Handy–Bessis bounds for a superconducting island with Josephson energy −12 cos φ − 4 cos 2φ − 0.4 cos 3φ

A superconducting island has H = 4n² + V in units of its charging energy e²/2C, with V = −12 cos φ − 4 cos 2φ − 0.4 cos 3φ. The phase φ has period 2π, and n = −i d/dφ counts Cooper pairs, with no cut-off. V has a local minimum of −16.4 at φ = 0; a local minimum of 8.40 at φ = π; local maxima of 8.41 at φ ≈ ±2.79. Bound the lowest level, E₀.

Bounds, including derived ones, are rounded outwards (lower ones down, upper ones up). Widths come from the printed numbers.

The lowest state has no node, so cₜ = ∫ψ cos tφ dφ are the moments of a positive measure. For a test function h, (H − E)h = R with
  R = −4h″ + (−12 cos φ − 4 cos 2φ − 0.4 cos 3φ − E)h.
At E = E₀, ∫Rψ dφ = 0. Taking h = cos tφ gives
  −0.2cₜ₊₃ − 2cₜ₊₂ − 6cₜ₊₁ + [4t² − E]cₜ − 6cₜ₋₁ − 2cₜ₋₂ − 0.2cₜ₋₃ = 0
With c₀ = 1, in terms of E, c₁ and c₂,
  c₃ = −2.5E − 30c₁ − 10c₂
  c₄ = −30 + 25E + 310c₁ − 5Ec₁ + 69c₂
  c₅ = 290 − 175E − 2231c₁ + 50Ec₁ − 310c₂ − 5Ec₂
  c₆ = −2001 + 550E + 12.5E² + 7600c₁ − 200Ec₁ − 800c₂ + 100Ec₂
  c₇ = 1710 + 7975E − 250E² + 91029c₁ − 2650Ec₁ + 25E²c₁ + 39670c₂ − 1195Ec₂

Their Toeplitz matrix must be positive. Where that fails, some h has R > 0, which the integral above forbids at E₀. At E = −10.4,
  h = 7.7 + 6 cos φ + 3 cos 2φ + cos 3φ
  h″ = −6 cos φ − 12 cos 2φ − 9 cos 3φ
  R = 37.88 − 38.6 cos φ + 5.2 cos 2φ + 13.32 cos 3φ − 13.2 cos 4φ − 2.6 cos 5φ − 0.2 cos 6φ
R is positive, with minimum 1.8 at φ = 0. As h > 0 too, the local energy E + R/h exceeds E, and E₀ > −10.4 (Barta).
At E = −9.39,
  h = 143.3 + 189 cos φ + 75 cos 2φ + 20 cos 3φ + 4 cos 4φ + cos 5φ
  h″ = −189 cos φ − 300 cos 2φ − 180 cos 3φ − 64 cos 4φ − 25 cos 5φ
  R = 57.587 − 72.69 cos φ + 31.05 cos 2φ − 3.52 cos 3φ − 20.24 cos 4φ + 30.39 cos 5φ − 18 cos 6φ − 2.8 cos 7φ − 0.2 cos 8φ
R is positive, with minimum 1.6 at φ = 0. Also h > 0, so E₀ > −9.39.
At E = −8,
  h = −3 − 8 cos φ − 2 cos 2φ − cos 3φ
  h″ = 8 cos φ + 8 cos 2φ + 9 cos 3φ
  R = 28.2 − 29.6 cos φ + 19.6 cos 2φ − 14.8 cos 3φ + 11.6 cos 4φ + 2.4 cos 5φ + 0.2 cos 6φ
R is positive, with minimum 2.9 at φ ≈ ±0.652. Here h changes sign at φ ≈ ±1.81. Kept only where h < 0, so that hR < 0, the test function is a trial state of energy below E, so E₀ < −8.
At E = −9.29,
  h = −136.6 − 193 cos φ − 74 cos 2φ − 20 cos 3φ − 4 cos 4φ − cos 5φ
  h″ = 193 cos φ + 296 cos 2φ + 180 cos 3φ + 64 cos 4φ + 25 cos 5φ
  R = 40.986 − 40.17 cos φ − 0.26 cos 2φ + 4.84 cos 3φ + 19.44 cos 4φ − 30.49 cos 5φ + 18 cos 6φ + 2.8 cos 7φ + 0.2 cos 8φ
R is positive, with minimum 1.2 at φ ≈ ±0.446. Here h < 0, so the local energy E + R/h is below E, and E₀ < −9.29.
The table has the best bounds found as more moments are used, each with an exactly checked h. Diagonalization guides the search for E. The interval's width is relative to the first excitation energy, E₁ − E₀ ≈ 12.0.

moments up to | largest parity block | E₀ | width | seconds
harmonic 4 | 3 | [−14.6, 4.1] | 1.6 | 0.06
harmonic 6 | 4 | [−10.1, −8.5] | 0.13 | 0.04
harmonic 8 | 5 | [−9.375, −9.302] | 0.0061 | 0.05
harmonic 10 | 6 | [−9.3387, −9.3369] | 1.5×10⁻⁴ | 0.06
harmonic 12 | 7 | [−9.337810, −9.337781] | 2.4×10⁻⁶ | 0.07
harmonic 14 | 8 | [−9.3377955, −9.3377951] | 3.3×10⁻⁸ | 0.08

Perturbation theory about the free island multiplies its lowest state by 1 + h₁ + h₂ + …, with
  h₁ = (540 cos φ + 45 cos 2φ + 2 cos 3φ)/180
  h₂ = (2453400 cos φ + 1512000 cos 2φ + 270000 cos 3φ + 23625 cos 4φ + 936 cos 5φ + 20 cos 6φ)/1296000
Its partial sums, of the terms as rounded, compare with the best bounds on E₀ as follows.

order | energy term | sum | (sum − nearer bound)/(E₁ − E₀)
0 and 1 | 0 | 0 | 0.78
2 | −4163/225 ≈ −18.50 | −18.50 | −0.76
3 | −206/15 ≈ −13.73 | −32.23 | −1.9
4 | ≈ 64.99 | 32.76 | 3.5
5 | ≈ 153.15 | 185.91 | 16

Let E* be the lowest level for V = −12 cos φ − 4 cos 2φ − 0.2 cos 3φ. With test functions h,
  R = −4h″ + (−12 cos φ − 4 cos 2φ − 0.2 cos 3φ − E)h
  −0.1cₜ₊₃ − 2cₜ₊₂ − 6cₜ₊₁ + [4t² − E]cₜ − 6cₜ₋₁ − 2cₜ₋₂ − 0.1cₜ₋₃ = 0
  c₃ = −5E − 60c₁ − 20c₂
  c₄ = −60 + 100E + 1220c₁ − 10Ec₁ + 339c₂
  c₅ = 1180 − 1700E − 20861c₁ + 200Ec₁ − 5420c₂ − 10Ec₂
At E = −9.33,
  h = 162.4 + 213 cos φ + 84 cos 2φ + 22 cos 3φ + 4 cos 4φ + cos 5φ
  h″ = −213 cos φ − 336 cos 2φ − 198 cos 3φ − 64 cos 4φ − 25 cos 5φ
  R = 66.992 − 92.31 cos φ + 38.72 cos 2φ + 8.78 cos 3φ − 33.98 cos 4φ + 32.93 cos 5φ − 16.2 cos 6φ − 2.4 cos 7φ − 0.1 cos 8φ
R is positive, with minimum 2.4 at φ = 0. Also h > 0, so E* > −9.33.
At E = −9.25,
  h = −156 − 223 cos φ − 82 cos 2φ − 23 cos 3φ − 4 cos 4φ − cos 5φ
  h″ = 223 cos φ + 328 cos 2φ + 207 cos 3φ + 64 cos 4φ + 25 cos 5φ
  R = 61.3 − 90.15 cos φ + 59.9 cos 2φ − 45.55 cos 3φ + 37.3 cos 4φ − 31.05 cos 5φ + 16.3 cos 6φ + 2.4 cos 7φ + 0.1 cos 8φ
R is positive, with minimum 0.93 at φ ≈ ±0.410. Here h changes sign at φ ≈ ±2.73, so E* < −9.25.
Moments up to harmonic 14 put E* in [−9.2876487, −9.2876485], and E* − E₀ in [0.0501464, 0.0501470].